Josephson array at offset charge 1/5 on the body-centred cubic lattice: moment bootstrap

On the infinite body-centred cubic lattice, each site has a phase θ and an integer charge n = −i∂/∂θ. A site has 8 neighbours. With ν = n − 1/5 and θ_ij = θ_i − θ_j,
H = ½ Σ ν_i² − 0.02 Σ_⟨ij⟩ cos θ_ij.
Bound the ground-state energy per site, e.

Bounds and proved ranges are rounded outwards (lower ends down, upper ends up). Gaps come from the rounded bounds.

A first lower bound is an uncertainty relation. Let C + iS = 0.02 Σ_j exp i(θ − θ_j) around a site, so that C² + S² ≤ 0.0256. For A = ν − i(0.9)S, A†A ≥ 0 reads ν² ≥ 0.9C − 0.81S². A site's energy is at least ½ν² − ½C ≥ 0.405C² − 0.05C − 0.010368, so e ≥ −0.012. Using instead ν² ≥ 0.04 and C ≤ 0.16 gives −0.06.

Trial states give the upper bounds 0.02 from mean-field theory, which has n = 0; 0.019800 from a product of clusters of 4 sites. A pair gas starts from n = 0 everywhere, with energy 0.02. Exciting a bond to the normalized first-order correction to its two sites costs Δ = 1, with matrix element τ = 0.01√2. Let ψ be the square root of a distribution that excites disjoint bonds with weight y² each, y = 0.014. As ψ ≥ 0 and no off-diagonal element of H is positive, other hops can be dropped, and a bond that is excited with probability w adds at most w(Δ − 2τ/y). The monomer–dimer recursion gives w ≥ 0.0001954. With 4 bonds per site that adds at most −0.000797, so e ≤ 0.019203.

The bootstrap works with the moments of a large periodic lattice's ground state, which stays a ground state when averaged over the space group, complex conjugation and the global phase. Let 1 be a neighbour of site 0, with a prime for another such neighbour, and average over the choices. Products are Weyl-ordered. Then
e = ½⟨ν²⟩ − 0.08⟨cos(θ₀ − θ₁)⟩.
Minimizing this under constraints that the ground state obeys gives a lower bound. For any operators O, the matrix ⟨O†O′⟩ is positive (positivity), and ⟨[H, O]⟩ = 0 (stationarity). As no O can lower the energy, the matrix G(O, O′) = ½⟨O†[H, O′] + O′†[H, O]⟩ is positive too (stability). For example,
⟨[H, ν₀ exp i(θ₀ − θ₁)]⟩ = −0.01 − 0.07⟨cos(θ₁ − θ₁′)⟩ − ⟨ν₀ν₁ cos(θ₀ − θ₁)⟩ + ⟨ν₀² cos(θ₀ − θ₁)⟩ + 0.01⟨cos(2θ₀ − 2θ₁)⟩ + 0.07⟨cos(2θ₀ − θ₁ − θ₁′)⟩ = 0
G(exp(iθ), exp(iθ)) = 1/2 + ⟨ν⟩
G(exp(−iθ), exp(−iθ)) = 1/2 − ⟨ν⟩
G(exp i(θ₀ − θ₁), exp i(θ₀ − θ₁)) = 1

The first rung is positivity for the operators 1, ν₀, and ν_j and exp ±iθ_0j for the 8 neighbours j of site 0. Later rungs add stationarity and stability, which grow with the moments in use, and these groups of operators (not counting any that the first rung has):
phases (9 operators): exp iθ within one step
two-step (108 operators): exp iθ_ik for two-step paths ijk that contain site 0
doubles (16 operators): exp 2iθ_ij on bonds at site 0
kicks (100 operators): exp iθ_i times 1, ν_i, ν_j or exp iθ_ij, and adjoints, on the same bonds
currents (32 operators): ν_i exp ±iθ_ij there
integers: ⟨O†N(N − 1)O′⟩ is positive for phase factors O, as N = n₀ or n₀ + n_j is a whole number
Each dual certificate is checked in interval arithmetic. Its residual is controlled by a priori bounds from ⟨ν²⟩ ≤ 0.21, which holds because e is at most the energy of n = 0.

Each row keeps the earlier constraints. Where there was a choice, the first column shows the gap that each candidate would leave, and the best was taken. Gaps to 0.019203 are relative to the best trial state's gain over the state n = 0, which is 0.02 − 0.019203 = 0.000797.
gap if added | added | moments | largest matrix | e ≥ | gap | seconds (other candidates excluded)
– | first rung | 18 | 26 | −0.006987 | 3286% | 0.01
phases 3286%, two-step 2682%, doubles 2879%, kicks 2539%, currents 2540%, integers 809%, stationarity 3286%, stability 3286% | integers | 104 | 26 | 0.012756 | 809% | 0.03
phases 674%, two-step 112%, doubles 553%, kicks 33%, currents 32%, stationarity 783%, stability 733% | currents | 113 | 58 | 0.018951 | 32% | 0.08
phases 32%, two-step 12%, doubles 29%, kicks 31%, stationarity 31%, stability 32% | two-step | 727 | 166 | 0.019111 | 12% | 2
phases 12%, doubles 11%, kicks 12%, stationarity 10%, stability 12% | stationarity | 727 | 166 | 0.019122 | 10% | 2
phases 10%, doubles 9.7%, kicks 10%, stability 10% | doubles | 767 | 182 | 0.019126 | 9.7% | 3
phases 9.7%, kicks 9.7%, stability 9.7% | phases | 767 | 182 | 0.019126 | 9.7% | 2
kicks 9.7%, stability 9.7% | kicks | 767 | 182 | 0.019126 | 9.7% | 3
– | stability | 819 | 182 | 0.019126 | 9.7% | 3
The last rung has 26 stationarity equations. Its gap is 2519% without integers, 28% without two-step, 28% without currents, 11% without stationarity, 10% without doubles and still 9.7% without any one of phases, kicks or stability.

Some optimal moments of the first and last rungs follow. They are uncertified, and quantities at an optimum use their unrounded values. Extremizing a moment on the last rung, with the energy held below the best trial state's, proves a range for it. A dash marks a first-rung moment that isn't in e.
moment | first rung | last rung | proved range
⟨ν⟩ | – | −0.1999 | −0.2004 to −0.1992
⟨ν²⟩ | 0.0132 | 0.0423 | 0.0414 to 0.0432
⟨cos(θ₀ − θ₁)⟩ | 0.170 | 0.025 | 0.019 to 0.030
⟨ν₀ν₁⟩ | – | 0.0397 | 0.0388 to 0.0404
⟨cos(2θ₀ − 2θ₁)⟩ | – | −0.0004 | −0.0016 to 0.0015
The bounds leave open whether the mean charge ⟨n⟩ = ⟨ν⟩ + 1/5 is exactly 0. In all, 0.019126 ≤ e ≤ 0.019203. Fitted to the last rung's moments, the operator A ≈ ν₀ + 0.2 − 0.023i Σ_j sin θ_0j + 0.0006i Σ_j sin 2θ_0j has ⟨A†A⟩ = 0.000037 before rounding, against 0.042 for its first term alone, so its square is a nearly tight constraint.

With integers, currents, two-step, stationarity and doubles added, at other Josephson couplings:
factor | e ≥ | trial state's e | ⟨ν⟩
1/4 | 0.0199492 | 0.0199501 | −0.20001 to −0.19999
1/2 | 0.0197929 | 0.0198002 | −0.20004 to −0.19995
2 | 0.0156 | 0.0169 | −0.205 to −0.171
4 | −0.022 | −0.0008 | −0.26 to 0.12